Sturmian bounds for H₈⁷⁺ as a piece of the honeycomb lattice

Nuclei 1–8, each of charge 1, are fixed in the xy plane at (0,2), (2,0), (2,2), (3,1), (5,1), (6,0), (6,2) and (8,0), with x in units of 0.4 and y in units of 0.4√3. An electron in ℝ³, at distances r₁, …, r₈ from them, has H = −½Δ − 1/r₁ − … − 1/r₈ in atomic units. We enclose its ground energy E.

Bounds are rounded outwards (lower ones down, upper ones up), and the ratios Mv/v up for E's lower bound and down for its upper one. Gaps and percentages of −E come from the printed bounds.

The point group C₂h makes the sites within {1,8}, {2,7}, {3,6} and {4,5} equivalent. The table gives the distances Rᵢⱼ, the potential of the other charges Zⱼ, and ⟨H⟩ (rounded up) in each nucleus's own 1s orbital. Distances, overlaps and matrices are shown rounded, but used unrounded.
site | to 1 | to 2 | to 3 | to 4 | to 5 | to 6 | to 7 | to 8 | Σ Zⱼ/Rᵢⱼ | 1s energy
1 | 0 | 1.6 | 0.8 | 1.39 | 2.12 | 2.77 | 2.4 | 3.49 | 4.13 | −3.96
2 | 1.6 | 0 | 1.39 | 0.8 | 1.39 | 1.6 | 2.12 | 2.4 | 4.83 | −4.49
3 | 0.8 | 1.39 | 0 | 0.8 | 1.39 | 2.12 | 1.6 | 2.77 | 5.40 | −4.68
4 | 1.39 | 0.8 | 0.8 | 0 | 0.8 | 1.39 | 1.39 | 2.12 | 6.39 | −5.18
Site 4 gives E ≤ −5.18, and merging all 8 units of charge gives E ≥ −32.

In the inner product of −½Δ + k²/2, k/rᵢ = Σₙ Pᵢₙ/n, where Pᵢₙ projects on the n² Sturmians of shell n about site i (hydrogen orbitals, all with exponent k). So H ≥ −k²/2 exactly when K = Σ ZᵢPᵢₙ/n is at most k (Birman–Schwinger). Past shell N, replacing 1/n by 1/(N+1) raises K and gives a lower bound on E, while replacing it by 0 gives an upper bound. As Σₙ Pᵢₙ = 1, either leaves a finite matrix.

For N = 1, K ≤ 4 + ½Σ ZᵢPᵢ₁, and that sum's nonzero eigenvalues are those of Mᵢⱼ = S(Rᵢⱼ)Zⱼ, with the overlap S(R) = (1+kR)e^(−kR). For a positive v, the top one lies between the least and greatest (Mv)ᵢ/vᵢ (Collatz–Wielandt). At k = 4.7, S(0.8) = 0.111, S(1.39) = 0.011, S(1.6) = 0.0046, S(2.12) = 0.00052 and the rest are under 0.0005. Here are M, with its columns summed over equivalent sites, and a v:
M | 1,8 | 2,7 | 3,6 | 4,5 | v | Mv/v
1 | 1.000 | 0.005 | 0.111 | 0.012 | 1 | 1.128
2 | 0.005 | 1.001 | 0.016 | 0.122 | 1 | 1.144
3 | 0.111 | 0.016 | 1.001 | 0.122 | 1 | 1.250
4 | 0.012 | 0.122 | 0.122 | 1.111 | 1 | 1.367
So K ≤ 4 + 1.367/2 ≤ 4.7, and E ≥ −11.045.
For the upper bound, K ≥ Σ ZᵢPᵢ₁. At k = 2.35, S(0.8) = 0.439, S(1.39) = 0.164, S(1.6) = 0.111, S(2.12) = 0.041, S(2.4) = 0.024, S(2.77) = 0.011 and S(3.49) = 0.0025. Here are M, with its columns summed over equivalent sites, and a v:
M | 1,8 | 2,7 | 3,6 | 4,5 | v | Mv/v
1 | 1.003 | 0.134 | 0.451 | 0.205 | 5 | 2.363
2 | 0.134 | 1.041 | 0.275 | 0.603 | 7 | 2.399
3 | 0.451 | 0.275 | 1.041 | 0.603 | 8 | 2.393
4 | 0.205 | 0.603 | 0.603 | 1.439 | 11 | 2.355
So K reaches 2.355 ≥ 2.35, and E ≤ −2.76125.

More shells, with k tuned, give these bounds in interval arithmetic. Only functions invariant under C₂h are needed, as the ground state is positive.
N | functions | tail 8/(N+1) | lower | upper | gap/(−E) | time
1 | 4 | 4 | −10.8 | −2.7 | 126% | 40 ms
2 | 16 | 8/3 | −7.33 | −4.32 | 47% | 30 ms
3 | 40 | 2 | −6.65 | −5.44 | 19% | 40 ms
4 | 80 | 8/5 | −6.49 | −6.04 | 7.0% | 40 ms
6 | 224 | 8/7 | −6.430 | −6.362 | 1.1% | 0.1 s
8 | 480 | 8/9 | −6.420 | −6.399 | 0.33% | 0.3 s
12 | 1456 | 8/13 | −6.4156 | −6.4102 | 0.084% | 2.7 s
13 | 1820 | 4/7 | −6.4153 | −6.4109 | 0.069% | 3.9 s
From N = 8 to 13 the gap falls like N^−3.2. The upper bound passes site 4's −5.18 by N = 3. An uncertified Ritz calculation in 380 Gaussians gives −6.4135.

A cut only misprices the weight beyond it. Here, uncertified, are the N = 13 trial state's weights ⟨Pᵢₙ⟩ in percent, the Gaussians' ⟨1/rᵢ⟩ = −∂E/∂Zᵢ, and the same derivative of the N = 2 lower bound.
site | n=1 | 2 | 3 | 4 | 5 | 6 | n>6 | ⟨1/rᵢ⟩ | at N=2
1 | 1.7 | 8.3 | 21.6 | 29.3 | 21.8 | 9.9 | 7.4 | 0.612 | 1.05
2 | 9.3 | 27.9 | 36.8 | 18.8 | 4.5 | 1.2 | 1.5 | 0.932 | 1.23
3 | 12.5 | 27.9 | 33.2 | 18.1 | 5.1 | 1.5 | 1.7 | 0.977 | 1.33
4 | 41.4 | 38.1 | 15.6 | 3.7 | 0.6 | 0.2 | 0.4 | 1.50 | 1.85
So ⟨−½Δ⟩ ≈ −6.414 + 2×0.612 + 2×0.932 + 2×0.977 + 2×1.50 ≈ 1.6. Cutting only some sites from 8 shells to 2 drops the lower bound from −6.420 to −6.844 for {1,8} (6.6% of −E), −6.559 for {3,6} (2.2%), −6.555 for {2,7} (2.1%) and −6.449 for {4,5} (0.45%).

Multiplying every length by t, at N = 8, with the nuclear repulsion U ≥ 20.75/t:
t | E | gap/(−E) | E + U at least
0.25 | [−15.8605, −15.8509] | 0.061% | 67.1
0.5 | [−10.466, −10.453] | 0.12% | 31.0
0.75 | [−7.920, −7.903] | 0.22% | 19.7
1 | [−6.420, −6.399] | 0.33% | 14.3
1.25 | [−5.426, −5.399] | 0.50% | 11.1
1.5 | [−4.715, −4.682] | 0.70% | 9.11
2 | [−3.766, −3.712] | 1.5% | 6.60
E rises with t (Lieb–Simon), so each row's lower bound holds out to the next, starting from −32 at t = 0. That keeps E + U above hydrogen's −0.5 for all t ≤ 2.